Conserved strings in an Ising model with transverse fields on some sites on a tetrahedron

Each site has a spin ½ with Pauli matrices X, Y, Z, and a string is a product of these. Find the lowest eigenvalue E₀, and the next, of
  (a) H = −Z₁Z₂ − Z₁Z₃ − Z₁Z₄ − Z₂Z₃ − Z₂Z₄ − Z₃Z₄ − 4X₂
  (b) H = Z₁Z₂ + Z₁Z₃ + Z₁Z₄ + Z₂Z₃ + Z₂Z₄ + Z₃Z₄ − 2X₁
  (c) H = −Z₁Z₂ − Z₁Z₃ − Z₁Z₄ − Z₂Z₃ − Z₂Z₄ − Z₃Z₄ − 2X₂
  (d) H = −2Z₁Z₂ − 2Z₁Z₃ − 2Z₁Z₄ − 2Z₂Z₃ − 2Z₂Z₄ − 2Z₃Z₄ − X₂

Lower bounds are rounded down. Percentages come from the rounded numbers as printed.

(a) A sum Σ aP of mutually anticommuting strings squares to Σ a², so it is at least −√(Σ a²). Splitting the terms into such groups,
  −4X₂ − Z₁Z₂ ≥ −√(16 + 1) = −√17
  −Z₁Z₃ − Z₂Z₃ − Z₁Z₄ − Z₂Z₄ − Z₃Z₄ ≥ −5 (term by term)
and E₀ ≥ −5 − √17 ≥ −9.1232.

The independent strings q₁ = Z₁Z₃ and q₂ = Z₁Z₄ commute with each other and with every term, so each can be set to ±1. Since Z₂Z₃ = q₁·Z₁Z₂, Z₂Z₄ = q₂·Z₁Z₂, Z₁Z₃ = q₁, Z₁Z₄ = q₂, Z₃Z₄ = q₁q₂,
  H = −q₁ − q₂ − q₁q₂ + (−1 − q₁ − q₂)Z₁Z₂ − 4X₂.
Here Z₁Z₂ and X₂ anticommute. In a sector their sum is traceless, and gives a square root with either sign.

Each row is a sector. Its lowest level is the constant, if any, minus the length of each vector of coefficients.
q₁ q₂ | constant | coefficients of Z₁Z₂, X₂ | lowest level
+ + | −3 | (−3, −4) | −8
+ − | 1 | (−1, −4) | 1 − √17 ≈ −3.123
− + | 1 | (−1, −4) | 1 − √17 ≈ −3.123
− − | 1 | (1, −4) | 1 − √17 ≈ −3.123

Each choice of the q's and of the roots' signs holds two states. So E₀ = −8, with two states. The next level is 1 − √17, and the gap is 9 − √17 ≈ 4.8769. The first bound was 14% too low.

(b) Grouping the terms,
  −2X₁ + Z₁Z₂ ≥ −√(4 + 1) = −√5
  Z₁Z₃ + Z₂Z₃ + Z₁Z₄ + Z₂Z₄ + Z₃Z₄ ≥ −5 (term by term)
and E₀ ≥ −5 − √5 ≥ −7.2361.

The independent strings q₁ = Z₂Z₃ and q₂ = Z₂Z₄ commute with each other and with every term, so each can be set to ±1. Since Z₁Z₃ = q₁·Z₁Z₂, Z₁Z₄ = q₂·Z₁Z₂, Z₂Z₃ = q₁, Z₂Z₄ = q₂, Z₃Z₄ = q₁q₂,
  H = q₁ + q₂ + q₁q₂ + (1 + q₁ + q₂)Z₁Z₂ − 2X₁.
Here Z₁Z₂ and X₁ anticommute. In a sector their sum is traceless, and gives a square root with either sign.

q₁ q₂ | constant | coefficients of Z₁Z₂, X₁ | lowest level
+ + | 3 | (3, −2) | 3 − √13 ≈ −0.606
+ − | −1 | (1, −2) | −1 − √5 ≈ −3.236
− + | −1 | (1, −2) | −1 − √5 ≈ −3.236
− − | −1 | (−1, −2) | −1 − √5 ≈ −3.236

Each choice of the q's and of the roots' signs holds two states. So E₀ = −1 − √5 ≈ −3.2361, with six states. The next level is 3 − √13, and the gap is 4 + √5 − √13 ≈ 2.6305. The first bound was 124% too low.

(c) Grouping the terms,
  −2X₂ − Z₁Z₂ ≥ −√(4 + 1) = −√5
  −Z₁Z₃ − Z₂Z₃ − Z₁Z₄ − Z₂Z₄ − Z₃Z₄ ≥ −5 (term by term)
and E₀ ≥ −5 − √5 ≥ −7.2361.

The independent strings q₁ = Z₁Z₃ and q₂ = Z₁Z₄ commute with each other and with every term, so each can be set to ±1. Since Z₂Z₃ = q₁·Z₁Z₂, Z₂Z₄ = q₂·Z₁Z₂, Z₁Z₃ = q₁, Z₁Z₄ = q₂, Z₃Z₄ = q₁q₂,
  H = −q₁ − q₂ − q₁q₂ + (−1 − q₁ − q₂)Z₁Z₂ − 2X₂.
Here Z₁Z₂ and X₂ anticommute. In a sector their sum is traceless, and gives a square root with either sign.

q₁ q₂ | constant | coefficients of Z₁Z₂, X₂ | lowest level
+ + | −3 | (−3, −2) | −3 − √13 ≈ −6.606
+ − | 1 | (−1, −2) | 1 − √5 ≈ −1.236
− + | 1 | (−1, −2) | 1 − √5 ≈ −1.236
− − | 1 | (1, −2) | 1 − √5 ≈ −1.236

Each choice of the q's and of the roots' signs holds two states. So E₀ = −3 − √13 ≈ −6.6056, with two states. The next level is 1 − √5, and the gap is 4 − √5 + √13 ≈ 5.3695. The first bound was 9.5% too low.

(d) Grouping the terms,
  −X₂ − 2Z₁Z₂ ≥ −√(1 + 4) = −√5
  −2Z₁Z₃ − 2Z₂Z₃ − 2Z₁Z₄ − 2Z₂Z₄ − 2Z₃Z₄ ≥ −10 (term by term)
and E₀ ≥ −10 − √5 ≥ −12.2361.

As before,
  H = −2q₁ − 2q₂ − 2q₁q₂ + (−2 − 2q₁ − 2q₂)Z₁Z₂ − X₂.

q₁ q₂ | constant | coefficients of Z₁Z₂, X₂ | lowest level
+ + | −6 | (−6, −1) | −6 − √37 ≈ −12.083
+ − | 2 | (−2, −1) | 2 − √5 ≈ −0.236
− + | 2 | (−2, −1) | 2 − √5 ≈ −0.236
− − | 2 | (2, −1) | 2 − √5 ≈ −0.236

Each choice of the q's and of the roots' signs holds two states. So E₀ = −6 − √37 ≈ −12.0828, with two states. The next level is 2 − √5, and the gap is 8 − √5 + √37 ≈ 11.8467. The first bound was 1.3% too low.